Temple and Schur bounds for Fe₄ as a sulfide-bridged chain

Sites 1, 4 are Fe²⁺ (s = 2); sites 2, 3 are Fe³⁺ (s = 5/2). H = Σ J Sᵢ·Sⱼ over 3 bonds (model values, cm⁻¹):
J = 220 on 2–3
J = 170 on 1–2
J = 150 on 3–4
Bound E(S), the lowest energy of total spin S, and find the ground state's spin.

Bounds are rounded outwards (lower ones down, upper ones up), and the squared elements w and the terms of Schur's sum are rounded up. Errors and differences come from the printed numbers.

With S(…) summing spins, H is H₀ = 220 S(1,3)·S₂ plus V = −50 S₁·S₂ + 150 S₃·S₄. If S(1,3) and S(1,2,3) have spins a and b, H₀ has Kambe's levels ε = −110 a(a+1) + 110 b(b+1) − 962.5. Piece by piece,
  −50 S₁·S₂ ≥ −50×2×(5/2) = −250
  150 S₃·S₄ ≥ −150×2×(5/2 + 1) = −1050
So V ≥ −250 − 1050 = −1300.

By Weyl, a sector's nth level is at least its nth ε − 1300; ρ is this bound for n = 2. Its first Kambe state has ⟨H⟩ = η ≥ E, where each bond of V adds J × projection factors × the dot product of the groups it joins. V's squared elements w to other states follow from 6j symbols, and only nonzero ones are listed. Temple gives E ≥ η − Σw/(ρ − η) if η < ρ. The Schur complement gives E ≥ L if L < ρ and Σ w/(ε − 1300 − L) ≤ η − L.

S = 0, 5 multiplets: (a, b) = (9/2, 2) at ε = −3025, (7/2, 2) at −2035, (5/2, 2) at −1265, (3/2, 2) at −715, …
  η = −3025 − 50×(4/9)×(−55/4) + 150×(55/54)×(−6) = −32725/9, between −3636.12 and −3636.11, and ρ = −3335.
  To (7/2, 2) at −2035: w = (−50 + 150)²×125/81 < 15433
  Temple: E ≥ −3636.12 − 15433/301.11 ≥ −3687.4.
  Schur: L = −3680.8 works, as 15433/345.8 ≤ 44.63 ≤ 44.68.

S = 1, 13 multiplets: (a, b) = (9/2, 2) at ε = −3025, (7/2, 1) at −2475, (9/2, 3) at −2365, (7/2, 2) at −2035, …
  η = −3025 − 50×(4/9)×(−55/4) + 150×(55/54)×(−5) = −10450/3, between −3483.34 and −3483.33, and ρ = −3775.
  To (7/2, 1) at −2475: w = 150²×5/4 = 28125
  To (9/2, 3) at −2365: w = 150²×1375/1458 < 21220
  To (7/2, 2) at −2035: w = (−6×50 + 5×150)²×125/2916 < 8681
  To (7/2, 3) at −1375: w = 150²×10/729 < 308.7
  Temple fails, as η ≥ ρ.
  Schur: L = −3876.7 works, as 28125/101.7 + 21220/211.7 + 8681/541.7 + 308.7/1201.7 ≤ 276.55 + 100.24 + 16.03 + 0.26 = 393.08 ≤ 393.36.

S = 2, 18 multiplets: (a, b) = (9/2, 2) at ε = −3025, (7/2, 1) at −2475, (9/2, 3) at −2365, (7/2, 2) at −2035, …
  η = −3025 − 50×(4/9)×(−55/4) + 150×(55/54)×(−3) = −28600/9, between −3177.78 and −3177.77, and ρ = −3775.
  To (7/2, 1) at −2475: w = 150²×35/12 = 65625
  To (9/2, 3) at −2365: w = 150²×1375/567 < 54564
  To (7/2, 2) at −2035: w = (−2×50 + 150)²×125/324 < 964.6
  To (7/2, 3) at −1375: w = 150²×20/567 < 793.7
  Temple fails, as η ≥ ρ.
  Schur: L = −3906.3 works, as 65625/131.3 + 54564/241.3 + 964.6/571.3 + 793.7/1231.3 ≤ 499.81 + 226.13 + 1.69 + 0.65 = 728.28 ≤ 728.52.

S = 3, 20 multiplets: (a, b) = (9/2, 2) at ε = −3025, (7/2, 1) at −2475, (9/2, 3) at −2365, (7/2, 2) at −2035, …
  η = −3025 − 50×(4/9)×(−55/4) + 0 = −24475/9, between −2719.45 and −2719.44, and ρ = −3775.
  To (7/2, 1) at −2475: w = 150²×10/3 = 75000
  To (9/2, 3) at −2365: w = 150²×1375/378 < 81846
  To (7/2, 2) at −2035: w = 50²×125/81 < 3859
  To (7/2, 3) at −1375: w = 150²×10/189 < 1191
  Temple fails, as η ≥ ρ.
  Schur: L = −3874.3 works, as 75000/99.3 + 81846/209.3 + 3859/539.3 + 1191/1199.3 ≤ 755.29 + 391.05 + 7.16 + 1 = 1154.5 ≤ 1154.85.

Diagonalization certifies −3648.8741 ≤ E(0) ≤ −3648.8740. Errors from that upper end, relative to η − E ≈ −3636.11 + 3648.874 = 12.764, with Schur and Ritz keeping the lowest Kambe states exactly:
  Weyl: ≥ −4325 (5297%)
  Temple: ≥ −3687.4 (302%)
  1 state: ≥ −3680.8 (250%), ≤ −3636.11 (100%)
  2 states: ≥ −3649.12 (1.9%), ≤ −3648.63 (1.9%)
  3 states: ≥ −3648.8767 (0.021%), ≤ −3648.8707 (0.026%)
Second-order perturbation theory, −3636.11 − 15433/990 ≈ −3651.7, is too low by 22% of η − E.

For other spins Weyl gives E(4) ≥ −4325 from (9/2, 2), E(5) ≥ −3665 from (9/2, 3), E(6) ≥ −2785 from (9/2, 4), and no less for the rest. Schur improves that to E(4) ≥ −3715.1 and E(5) ≥ −2865. That leaves S = 0, 1, 2, 3 and 4 open. With every sector diagonalized, E(0) ≤ −3648.874 and any other spin has E ≥ −3558.16, so 0 is lowest, by at least 90.714 cm⁻¹.